Sharing the kinetic energy among the terms of the potential 0.25r + r⁶ in two dimensions

In the continuum in two dimensions, H = −∇² + V(r) (ħ = 1, mass ½), with V(r) = 0.25r + r⁶. Bound the lowest level E for |m| = 1, |m| = 2 and |m| = 4 by splitting H into two one-term problems. Errors, in brackets, are relative to the kinetic energy.

Bounds are rounded outwards (lower ones down, upper ones up), and the scaled levels ε are rounded down. Errors come from the printed numbers.

Give each term a share x of T = −∇². The lowest level of a sum is at least the sum of the lowest levels, which by scaling are 0.25^(2/3) x^(1/3) ε for 0.25r and x^(3/4) ε for r⁶. Each ε is the level for coefficients of unit size. It depends on λ, where the centrifugal term is (λ² − ¼)/r². Validated node counts bound ε from below. The best shares make ⟨T⟩ equal in the pieces' own ground states. Next, λ²/r² can have its own shares y, so that a piece's kinetic part is proportional to x(−d²/dr² − 1/(4r²)) + yλ²/r², and its own λ is λ√(y/x). The best y make the pieces agree on ⟨1/r²⟩ too. Moments are uncertified, as is a piece's slack, which is its energy in the true state minus its lowest level. Errors are measured from the middle of the true level's interval.

For |m| = 1, λ = 1, and the true level has 6.52041 < E < 6.52042, ⟨T⟩ ≈ 4.75 and ⟨1/r²⟩ ≈ 2.09. With ε = 2.87209 and 6.29849, equal shares give 0.9047 + 3.7451, or E ≥ 4.64 (40%), and ⟨T⟩ ≈ 0.603 and 5.62. Shares 0.0226 and 0.9774 give 0.32225 + 6.19143, or E ≥ 6.5136 (0.14%), with ⟨T⟩ ≈ 4.75 and 4.75, and ⟨1/r²⟩ ≈ 2.53 and 2.08. With both kinds of share:
term | x | y | own λ | ε | level | ⟨1/r²⟩ | share of slack
0.25r | 0.015 | 0.0327 | 1.4765 | 3.33905 | 0.32680 | 2.09 | 98%
r⁶ | 0.985 | 0.9673 | 0.99097 | 6.26122 | 6.19065 | 2.09 | 2%
This sums to E ≥ 6.5174 (0.063%), so y removes 56% of the error. The radial function r exp(−½(r/b)²) has ⟨H⟩ ≈ 2/b² + 0.332335b + 24b⁶. At b = 0.637 that is 4.929 + 0.212 + 1.603, so E ≤ 6.75 (4.8%). The radial function r exp(−½(r/b)^2.7) has ⟨H⟩ ≈ 3.28431/b² + 0.2670484b + 4.72891b⁶. At b = 0.83 that is 4.7675 + 0.2217 + 1.5461, so E ≤ 6.536 (0.33%).

For |m| = 2, λ = 2, and the true level has 11.07973 < E < 11.07974, ⟨T⟩ ≈ 8.15 and ⟨1/r²⟩ ≈ 1.23. With ε = 3.8175 and 10.8219, equal shares give 1.202 + 6.435, or E ≥ 7.63 (42%), and ⟨T⟩ ≈ 0.802 and 9.65. Shares 0.0154 and 0.9846 give 0.37692 + 10.69666, or E ≥ 11.0735 (0.077%), with ⟨T⟩ ≈ 8.16 and 8.15, and ⟨1/r²⟩ ≈ 1.42 and 1.23. With both kinds of share:
term | x | y | own λ | ε | level | ⟨1/r²⟩
0.25r | 0.0089 | 0.0201 | 3.0056 | 4.66266 | 0.38346 | 1.23
r⁶ | 0.9911 | 0.9799 | 1.9887 | 10.7665 | 10.69455 | 1.23
This sums to E ≥ 11.0780 (0.021%), so y removes 72% of the error. The radial function r² exp(−½(r/b)^2.7) has ⟨H⟩ ≈ 5.32082/b² + 0.318664b + 9.65793b⁶. At b = 0.807 that is 8.1702 + 0.2572 + 2.6676, so E ≤ 11.095 (0.19%).

For |m| = 4, λ = 4, and the true level has 22.207039 < E < 22.207040, ⟨T⟩ ≈ 16.5 and ⟨1/r²⟩ ≈ 0.770. With ε = 5.42902 and 21.9019, equal shares give 1.71 + 13.02, or E ≥ 14.7 (45%), and ⟨T⟩ ≈ 1.14 and 19.5. Shares 0.00911 and 0.99089 give 0.44997 + 21.75208, or E ≥ 22.2020 (0.031%), with ⟨T⟩ ≈ 16.5 and 16.5, and ⟨1/r²⟩ ≈ 0.845 and 0.769. With both kinds of share:
term | x | y | own λ | ε | level | ⟨1/r²⟩
0.25r | 0.0045 | 0.0108 | 6.1968 | 6.95825 | 0.455894 | 0.771
r⁶ | 0.9955 | 0.9892 | 3.9873 | 21.8241 | 21.750402 | 0.770
This sums to E ≥ 22.20629 (0.0045%), so y removes 85% of the error. The radial function r⁴ exp(−½(r/b)^2.8) has ⟨H⟩ ≈ 10.56466/b² + 0.381313b + 20.6343b⁶. At b = 0.801 that is 16.4661 + 0.3054 + 5.4499, so E ≤ 22.222 (0.091%).